Traces of powers of H for six Pauli strings on four qubits

Each site has a spin ½ with Pauli matrices X, Y, Z, and a string is a product of these. From symmetries and four moments of the spectrum, bound the lowest eigenvalue E₀ of
  (a) H = −X₁ − Z₁Z₂ + Z₁X₄ − X₂X₃ + Y₂X₃ + X₃X₄
  (b) H = −2X₁ − 2Z₁Z₂ + 2Z₁X₄ − X₂X₃ + 2Y₂X₃ − 2X₃X₄
  (c) H = −2X₁ − 2Z₁Z₂ − 3Z₁X₄ + X₂X₃ − 2Y₂X₃ + 3X₃X₄

Bounds are rounded outwards (lower ones down, upper ones up). Percentages come from the rounded numbers as printed.

(a) Let τ be the trace divided by 16, which picks out the constant term. Then τ(H) = 0 and τ(H²) = 1 + 1 + 1 + 1 + 1 + 1 = 6. The commuting pairs give
  2(−X₁)(−X₂X₃) = 2X₁X₂X₃
  2(−X₁)(Y₂X₃) = −2X₁Y₂X₃
  2(−X₁)(X₃X₄) = −2X₁X₃X₄
  2(−Z₁Z₂)(Z₁X₄) = −2Z₂X₄
  2(−Z₁Z₂)(X₃X₄) = −2Z₁Z₂X₃X₄
  2(Z₁X₄)(−X₂X₃) = −2Z₁X₂X₃X₄
  2(Z₁X₄)(Y₂X₃) = 2Z₁Y₂X₃X₄
  2(Z₁X₄)(X₃X₄) = 2Z₁X₃
  2(−X₂X₃)(X₃X₄) = −2X₂X₄
  2(Y₂X₃)(X₃X₄) = 2Y₂X₄
so H² = 6 + 2X₁X₂X₃ − 2X₁Y₂X₃ − 2X₁X₃X₄ − 2Z₂X₄ − 2Z₁Z₂X₃X₄ − 2Z₁X₂X₃X₄ + 2Z₁Y₂X₃X₄ + 2Z₁X₃ − 2X₂X₄ + 2Y₂X₄. Pairing equal strings, τ(H³) = 0 and τ(H⁴) = 6² + 2² + 2² + 2² + 2² + 2² + 2² + 2² + 2² + 2² + 2² = 76.

By Samuelson's inequality, a value taken by a fraction w of a list is within √(variance·(1/w − 1)) of its mean. With w = 1/16, E₀ ≥ −√(6·15) = −3√10 ≥ −9.4869.

The string Y₁Y₃ anticommutes with every term, so −E₀ is a level of equal multiplicity, and E₀² fills at least 1/8 of the spectrum of H². For H², the variance is τ(H⁴) − τ(H²)². Here the mean is 6 and the variance is 76 − 36 = 40. So E₀² ≤ 6 + √(40·7) = 6 + 2√70, and E₀ ≥ −4.768.

The best mixed state proportional to (H − b)² has as its energy the lower root of τ(H²)x² − τ(H³)x − τ(H²)². From 6x² − 36 = 0, E₀ ≤ −√6 ≤ −2.4494. To do better, take these blocks side by side (unnormalized, with Z = 1 on ↑):
  3|↑⟩ + |↓⟩ on site 1, with ⟨X₁⟩ = 3/5, ⟨Z₁⟩ = 4/5
  5|↑⟩ + (2 − 2i)|↓⟩ on site 2, with ⟨X₂⟩ = 20/33, ⟨Y₂⟩ = −20/33, ⟨Z₂⟩ = 17/33
  |↑⟩ + |↓⟩ on site 3, with ⟨X₃⟩ = 1
  |↑⟩ − |↓⟩ on site 4, with ⟨X₄⟩ = −1
A term's mean is the product of its parts' means in the blocks. This gives ⟨H⟩ = −3/5 − (4/5)·(17/33) + (4/5)·(−1) − 20/33 − 20/33 − 1 = −664/165 ≤ −4.0242.

Hence −4.768 ≤ E₀ ≤ −4.0242, a gap of 18% of the trial energy's depth below the spectrum's mean (at 0). Numerically (uncertified) E₀ ≈ −4.0777, so the lower bound has 93% of the slack.

(b) Here τ(H²) = 4 + 4 + 4 + 1 + 4 + 4 = 21. The commuting pairs give
  2(−2X₁)(−X₂X₃) = 4X₁X₂X₃
  2(−2X₁)(2Y₂X₃) = −8X₁Y₂X₃
  2(−2X₁)(−2X₃X₄) = 8X₁X₃X₄
  2(−2Z₁Z₂)(2Z₁X₄) = −8Z₂X₄
  2(−2Z₁Z₂)(−2X₃X₄) = 8Z₁Z₂X₃X₄
  2(2Z₁X₄)(−X₂X₃) = −4Z₁X₂X₃X₄
  2(2Z₁X₄)(2Y₂X₃) = 8Z₁Y₂X₃X₄
  2(2Z₁X₄)(−2X₃X₄) = −8Z₁X₃
  2(−X₂X₃)(−2X₃X₄) = 4X₂X₄
  2(2Y₂X₃)(−2X₃X₄) = −8Y₂X₄
so H² = 21 + 4X₁X₂X₃ − 8X₁Y₂X₃ + 8X₁X₃X₄ − 8Z₂X₄ + 8Z₁Z₂X₃X₄ − 4Z₁X₂X₃X₄ + 8Z₁Y₂X₃X₄ − 8Z₁X₃ + 4X₂X₄ − 8Y₂X₄. Pairing equal strings, τ(H³) = 0 and τ(H⁴) = 21² + 4² + 8² + 8² + 8² + 8² + 4² + 8² + 8² + 4² + 8² = 937.

With w = 1/16, E₀ ≥ −√(21·15) = −3√35 ≥ −17.7483.

The string Y₁Y₃ anticommutes with every term, so E₀² fills at least 1/8 of the spectrum of H². Here the mean is 21 and the variance is 937 − 441 = 496. So E₀² ≤ 21 + √(496·7) = 21 + 4√217, and E₀ ≥ −8.9401.

From 21x² − 441 = 0, E₀ ≤ −√21 ≤ −4.5825. To do better, take these blocks side by side:
  7|↑↑⟩ + (−2 + 3i)|↑↓⟩ + 2|↓↑⟩ + (−1 + 2i)|↓↓⟩ on sites 1 and 2, with ⟨X₁⟩ = 44/71, ⟨Z₁⟩ = 53/71, ⟨X₂⟩ = −32/71, ⟨Y₂⟩ = 50/71, ⟨Z₁Z₂⟩ = 37/71
  |↑↑⟩ − |↑↓⟩ − |↓↑⟩ + |↓↓⟩ on sites 3 and 4, with ⟨X₃⟩ = ⟨X₄⟩ = −1, ⟨X₃X₄⟩ = 1
This gives ⟨H⟩ = −2·(44/71) − 2·(37/71) + 2·(53/71)·(−1) − (−32/71)·(−1) + 2·(50/71)·(−1) − 2 = −542/71 ≤ −7.6338.

Hence −8.9401 ≤ E₀ ≤ −7.6338, a gap of 17% of the trial energy's depth below the spectrum's mean (at 0). Numerically E₀ ≈ −7.6539, so the lower bound has 98% of the slack.

(c) Here τ(H²) = 4 + 4 + 9 + 1 + 4 + 9 = 31. The commuting pairs give
  2(−2X₁)(X₂X₃) = −4X₁X₂X₃
  2(−2X₁)(−2Y₂X₃) = 8X₁Y₂X₃
  2(−2X₁)(3X₃X₄) = −12X₁X₃X₄
  2(−2Z₁Z₂)(−3Z₁X₄) = 12Z₂X₄
  2(−2Z₁Z₂)(3X₃X₄) = −12Z₁Z₂X₃X₄
  2(−3Z₁X₄)(X₂X₃) = −6Z₁X₂X₃X₄
  2(−3Z₁X₄)(−2Y₂X₃) = 12Z₁Y₂X₃X₄
  2(−3Z₁X₄)(3X₃X₄) = −18Z₁X₃
  2(X₂X₃)(3X₃X₄) = 6X₂X₄
  2(−2Y₂X₃)(3X₃X₄) = −12Y₂X₄
so H² = 31 − 4X₁X₂X₃ + 8X₁Y₂X₃ − 12X₁X₃X₄ + 12Z₂X₄ − 12Z₁Z₂X₃X₄ − 6Z₁X₂X₃X₄ + 12Z₁Y₂X₃X₄ − 18Z₁X₃ + 6X₂X₄ − 12Y₂X₄. Pairing equal strings, τ(H³) = 0 and τ(H⁴) = 31² + 4² + 8² + 12² + 12² + 12² + 6² + 12² + 18² + 6² + 12² = 2157.

With w = 1/16, E₀ ≥ −√(31·15) = −√465 ≥ −21.5639.

The string Y₁Y₃ anticommutes with every term, so E₀² fills at least 1/8 of the spectrum of H². Here the mean is 31 and the variance is 2157 − 961 = 1196. So E₀² ≤ 31 + √(1196·7) = 31 + 2√2093, and E₀ ≥ −11.068.

From 31x² − 961 = 0, E₀ ≤ −√31 ≤ −5.5677. To do better, take these blocks side by side:
  −i|↑↑⟩ + |↑↓⟩ + (−1 − 2i)|↓↑⟩ + 5|↓↓⟩ on sites 1 and 2, with ⟨X₁⟩ = 7/16, ⟨Z₁⟩ = −7/8, ⟨X₂⟩ = −5/16, ⟨Y₂⟩ = 11/16, ⟨Z₁Z₂⟩ = 5/8
  |↑↑⟩ − |↑↓⟩ + |↓↑⟩ − |↓↓⟩ on sites 3 and 4, with ⟨X₃⟩ = 1, ⟨X₄⟩ = ⟨X₃X₄⟩ = −1
This gives ⟨H⟩ = −2·(7/16) − 2·(5/8) − 3·(−7/8)·(−1) − 5/16 − 2·(11/16) + 3·(−1) = −151/16 = −9.4375.

Hence −11.068 ≤ E₀ ≤ −9.4375, a gap of 17% of the trial energy's depth below the spectrum's mean (at 0). Numerically E₀ ≈ −9.4884, so the lower bound has 97% of the slack.